N-representability conditions beyond T1 and T2: 6 electrons in 6 orbitals of isopentane with its C5–H15, C5–H16 and C5–H17 bonds stretched to 2.70 Å

Isopentane (C₅H₁₂, SMILES CCC(C)C, with its heavy atoms numbered from the left), with its C5–H15, C5–H16 and C5–H17 bonds stretched from 1.09 to 2.70 Å. We keep 6 electrons in 6 atom-centred combinations of RHF/6-31G* orbitals, and freeze the other 36. They are 1 = p(C5), 2 = s(H16), 3 = s(H17), 4 = sp(C5), 5 = p′(C5), 6 = s(H15).

H = Σ h_pq E_pq + ½ Σ (pq|rs)(E_pq E_rs − δ_qr E_ps), where E_pq = a_p†a_q + b_p†b_q, and a and b annihilate up and down electrons. Our bounds are for this finite model, defined by these rounded integrals, with h_pq = h_qp, (pq|rs) = (qp|rs) = (rs|pq) and all others zero. Repulsion integrals under 2 were replaced by their mean field. All energies are in millihartree.
h11 = −1891, h22 = −1329, h33 = −1329, h44 = −2249, h55 = −1889, h66 = −1329, h12 = 6, h13 = −6, h14 = −2, h16 = 1, h23 = −4, h24 = −28, h25 = −1, h26 = −4, h34 = −27, h35 = −1, h36 = −4, h45 = 8, h46 = −21, h56 = 8
(11|11) = 587, (11|22) = 205, (11|33) = 206, (11|44) = 557, (11|55) = 525, (11|66) = 193, (22|22) = 602, (22|33) = 124, (22|44) = 210, (22|55) = 197, (22|66) = 124, (33|33) = 603, (33|44) = 210, (33|55) = 196, (33|66) = 124, (44|44) = 654, (44|55) = 554, (44|66) = 207, (55|55) = 582, (55|66) = 210, (66|66) = 606
(12|12) = 3, (13|13) = 3, (14|14) = 99, (15|15) = 30, (45|45) = 97, (56|56) = 4
(11|12) = 15, (11|13) = −16, (11|25) = −9, (11|35) = −8, (11|46) = −2, (11|56) = 16, (22|12) = 6, (22|14) = −27, (22|15) = −6, (22|23) = 7, (22|24) = −7, (22|25) = −3, (22|26) = 7, (22|45) = 16, (33|13) = −6, (33|14) = 28, (33|15) = 6, (33|23) = 7, (33|34) = −7, (33|35) = −3, (33|36) = 7, (33|45) = 14, (44|12) = 13, (44|13) = −14, (44|24) = −6, (44|25) = −9, (44|34) = −6, (44|35) = −8, (44|45) = 3, (44|46) = −4, (44|56) = 16, (55|12) = 14, (55|13) = −14, (55|25) = −10, (55|34) = −2, (55|35) = −9, (55|45) = −5, (55|56) = 17, (66|26) = 7, (66|36) = 7, (66|45) = −31, (66|46) = −6, (66|56) = 8
(12|14) = 4, (12|45) = −2, (13|14) = 4, (13|45) = 2, (14|24) = 3, (14|25) = −2, (14|34) = −3, (14|35) = 2, (24|45) = −2, (25|45) = 2, (34|45) = −2, (35|45) = 2, (45|46) = 3, (45|56) = 4

We want a narrow window on the energy E of the lowest singlet. What should we reach for if even the three-index conditions T1 and T2 aren't enough? The variational 2-RDM (two-electron reduced density matrix) lower bound, or bootstrap, is a semidefinite program. Its unknowns are the one- and two-body moments (expectation values), and it minimizes ⟨H⟩ under conditions that the true state meets. The moments that it finds, the minimizer, need not be those of any state. They can be taken real, and averaged over spin rotations. We start with the sum rules ⟨N⟩ = 6, ⟨E_pq N⟩ = 6⟨E_pq⟩ and ⟨S²⟩ = 0, and with ⟨O†O⟩ ≥ 0 for every O that removes two electrons (the P condition), adds two (Q) or moves one (G). Once we have added the three-index conditions, we set a target for the gap. At each step we try several further conditions, and keep the cheapest that meets the target, or else the cheapest that gains at least nine tenths as much as the best.

For orbital 1, say, n1 = E11, m1 = 2 − n1, S1 is its spin, and z1 and s1 project on zero and single occupation. A configuration lists the number of electrons in each orbital. The upper bound comes from a trial state, here the lowest singlet eigenvector, at −6560.863. Its main configurations, with their weights rounded down, are 011211 40.8%, 111201 32.4%, 111111 4.3%, 011202 3.4%, 012201 2.7%, 021201 2.7%. Numbers are computed in floating point unless they are called proved. Proved bounds are rounded outwards. Unproved energies and gains can be off by 1 in their last digit, as we round them so that they add up. Working uses the printed numbers, an expectation value given without working uses the unrounded moments, and a 0 may be a small number rounded.

P, Q and G give −6585.657, which leaves a gap of 24.794. We show a few of the moments, rounded, in units of 10⁻³. We mostly pick ones that differ a lot from the trial state's, or that a test below depends on.
moment | meaning | trial state | minimizer
z4 | sp(C5) empty | 26 | 67
S1·S6 | spin correlation of p(C5) and s(H15) | 77 | 27
S2·S4 | spin correlation of s(H16) and sp(C5) | −34 | −47
S3·S5 | spin correlation of s(H17) and p′(C5) | −3 | −40
S4·S5 | spin correlation of sp(C5) and p′(C5) | 9 | 29
E14² | a pair from sp(C5) to p(C5) | −165 | −268
E54² | a pair from sp(C5) to p′(C5) | −133 | −243
Against the trial state, the minimizer changes the terms of H that move no electrons by +9.99. Among the others, it saves most on moving a pair from sp(C5) to p′(C5) (−10.62), then a pair from sp(C5) to p(C5) (−10.17).

Erdahl's T1 condition is ⟨O†O + OO†⟩ ≥ 0 for any sum O of products of three annihilators. The three-body terms cancel. T2 is like T1, but for products of a creator followed by two annihilators. The negative eigenvalues of the whole T1 matrix, over spin orbitals, add up to −1607 in those units, with most weight on products of the orbitals 145 (10%), 456 (5%), 134 (5%) and 124 (4%). Those of T2 add up to −6171, led by 4†34 (2%), 4†24 (2%), 4†46 (2%) and 4†45 (2%).

To find the numbered tests, we scan thousands of simple inequalities at the minimizer, and pick a few that it breaks, favouring short ones with a large estimated gain.

(1) The spin of sp(C5) can't pair fully with s(H16), s(H17) and s(H15) at once. They have spin j ≤ 3/2, and its product with a spin ½ is at least −(j + 1)/2. So S4·(S2 + S3 + S6) ≥ −(5/4) s4.
⟨(5/4) s4 + S2·S4 + S3·S4 + S4·S6⟩ = (5/4)(91) + (−47) + (−46) + (−32) = −11.25, which is impossible. The trial state gives 29.2.

(2) The spin of p′(C5) can couple to sp(C5) only while that holds one electron, and S4·S5 is −¾ in a singlet and ¼ in a triplet. So S4·S5 ≤ ¼ s4.
⟨¼ s4 − S4·S5⟩ = ¼(91) − 29 = −6.25, which is impossible. The trial state gives 15.2.

T2′ extends T2 by letting each of its two squares add its own single annihilators, on any of the same orbitals, to O.
Adding all of T1, which costs 2695, leaves 4.669. Adding all of T2′ as well, which costs 30201, leaves 1.776.

Step 1. Together they give −6562.639, which leaves a gap of 1.776. We set a target of 0.15. The unit is now 10⁻⁴.
moment | meaning | trial state | minimizer
S1·S6 | spin correlation of p(C5) and s(H15) | 771 | 590
S2·S5 | spin correlation of s(H16) and p′(C5) | −276 | −386
S3·S5 | spin correlation of s(H17) and p′(C5) | −35 | −158
E14² | a pair from sp(C5) to p(C5) | −1651 | −1720
E54² | a pair from sp(C5) to p′(C5) | −1332 | −1413
Against the trial state, the minimizer changes the terms of H that move no electrons by +2.55. Among the others, it saves most on moving a pair from sp(C5) to p′(C5) (−0.79), then a pair from sp(C5) to p(C5) (−0.68), then an electron from sp(C5) to s(H17) (−0.42).

We can ask that a few orbitals have a positive reduced density matrix, with only the electron numbers and spins that the other orbitals can complete. Its higher moments are new unknowns, shared with any other condition on those orbitals. Three-positivity is ⟨O†O⟩ ≥ 0 for every O with terms of degree one and three, with the three-body moments as new unknowns.
A condition's cost is its number of Lagrange multipliers: one for an equation or inequality, and r(r + 1)/2 for each spin block with r rows, which makes 2034 for P, Q and G. Its least eigenvalue is that of its matrix at the current minimizer, in the moments' units, with a row for each distinct product of operators. Its gain is the rise in the bound when we add it and solve again. A density matrix has a row for each allowed state. Higher moments are chosen to make the least eigenvalue as large as possible, even where kept conditions share them.
To search for good orbitals for a type and size of condition, we find its least eigenvalue on up to 20 sets, and try those where it is lowest.
condition | cost | least eigenvalue | gain
density matrix of {4,5,6} | 105 | −0.65 | 0.100
density matrix of {1,4,5,6} | 860 | −0.41 | 0.329
density matrix of {2,4,5,6} | 860 | −0.35 | 0.215
density matrix of {3,4,5,6} | 860 | −0.33 | 0.211
density matrices of all triples | 2100 | −0.65 | 0.100
three-positivity on {2,4,5,6} | 5732 | −5.5 | 0.122
three-positivity on {1,2,4,5,6} | 21330 | −8.5 | 0.517
three-positivity on {1,3,4,5,6} | 21330 | −8.5 | 0.515
We keep three-positivity on {1,2,4,5,6}, and the gap falls to 1.259.

Step 2.
moment | meaning | trial state | minimizer
m4 | holes in sp(C5) | 1472 | 1580
S1·S6 | spin correlation of p(C5) and s(H15) | 771 | 676
S3·S5 | spin correlation of s(H17) and p′(C5) | −35 | −105
E31 | an electron from p(C5) to s(H17) | 3130 | 3193
E54² | a pair from sp(C5) to p′(C5) | −1332 | −1396

The Brillouin conditions are ⟨[H, E_pq]⟩ = 0, which holds in any eigenstate.
condition | cost | least eigenvalue | gain
Brillouin conditions | 15 | – | 0.003
density matrix of {1,3,4} | 105 | 0.05 | 0.000
density matrix of {1,2,3,4} | 860 | −0.22 | 0.178
density matrix of {1,3,4,5} | 860 | −0.33 | 0.467
density matrix of {1,3,4,6} | 860 | −0.16 | 0.083
three-positivity on {1,3,4,5} | 5732 | −3.6 | 0.129
three-positivity on {1,2,3,4,5} | 21330 | −5.7 | 0.417
three-positivity on {1,3,4,5,6} | 21330 | −5.9 | 0.428
We keep the density matrix of {1,3,4,5}, and the gap falls to 0.792.

Step 3.
moment | meaning | trial state | minimizer
m4 | holes in sp(C5) | 1472 | 1531
S1·S6 | spin correlation of p(C5) and s(H15) | 771 | 730
S3·S5 | spin correlation of s(H17) and p′(C5) | −35 | −80
E31 | an electron from p(C5) to s(H17) | 3130 | 3165
E54² | a pair from sp(C5) to p′(C5) | −1332 | −1369

condition | cost | least eigenvalue | gain
density matrix of {4,5,6} | 105 | 0.10 | 0.029
density matrix of {1,2,3,4} | 860 | −0.15 | 0.104
density matrix of {2,3,4,5} | 860 | −0.07 | 0.086
density matrix of {3,4,5,6} | 860 | −0.11 | 0.142
three-positivity on {2,3,5,6} | 5732 | −0.23 | 0.002
three-positivity on {1,2,3,4,5} | 21330 | −2.6 | 0.151
three-positivity on {1,3,4,5,6} | 21330 | −2.8 | 0.170
We keep three-positivity on {1,3,4,5,6}, and the gap falls to 0.622.

We stop here, as the program now has too many unknowns.

These three additions cost 43520, and fall short of the target. Leaving out each addition in turn would lose 0.476, 0.209 and 0.170. With our additions but without T2′, the gap would be 0.779.

For the conditions that we kept, the Lagrange multipliers write H as a constant plus terms with nonnegative expectation values (a sum-of-squares certificate, too long to print). Rounding them and the trial state, checking in exact arithmetic and rounding the result outwards proves −6561.486 ≤ E ≤ −6560.863.
Evaluating the certificate in the trial state shows where the remaining gap is, rounded so as to add up: 0.015 in P, 0.008 in Q, 0.116 in all of T1, 0.088 in all of T2′, 0.230 in three-positivity on {1,2,4,5,6}, 0.053 in the density matrix of {1,3,4,5} and 0.112 in three-positivity on {1,3,4,5,6}. The other condition has under 0.001.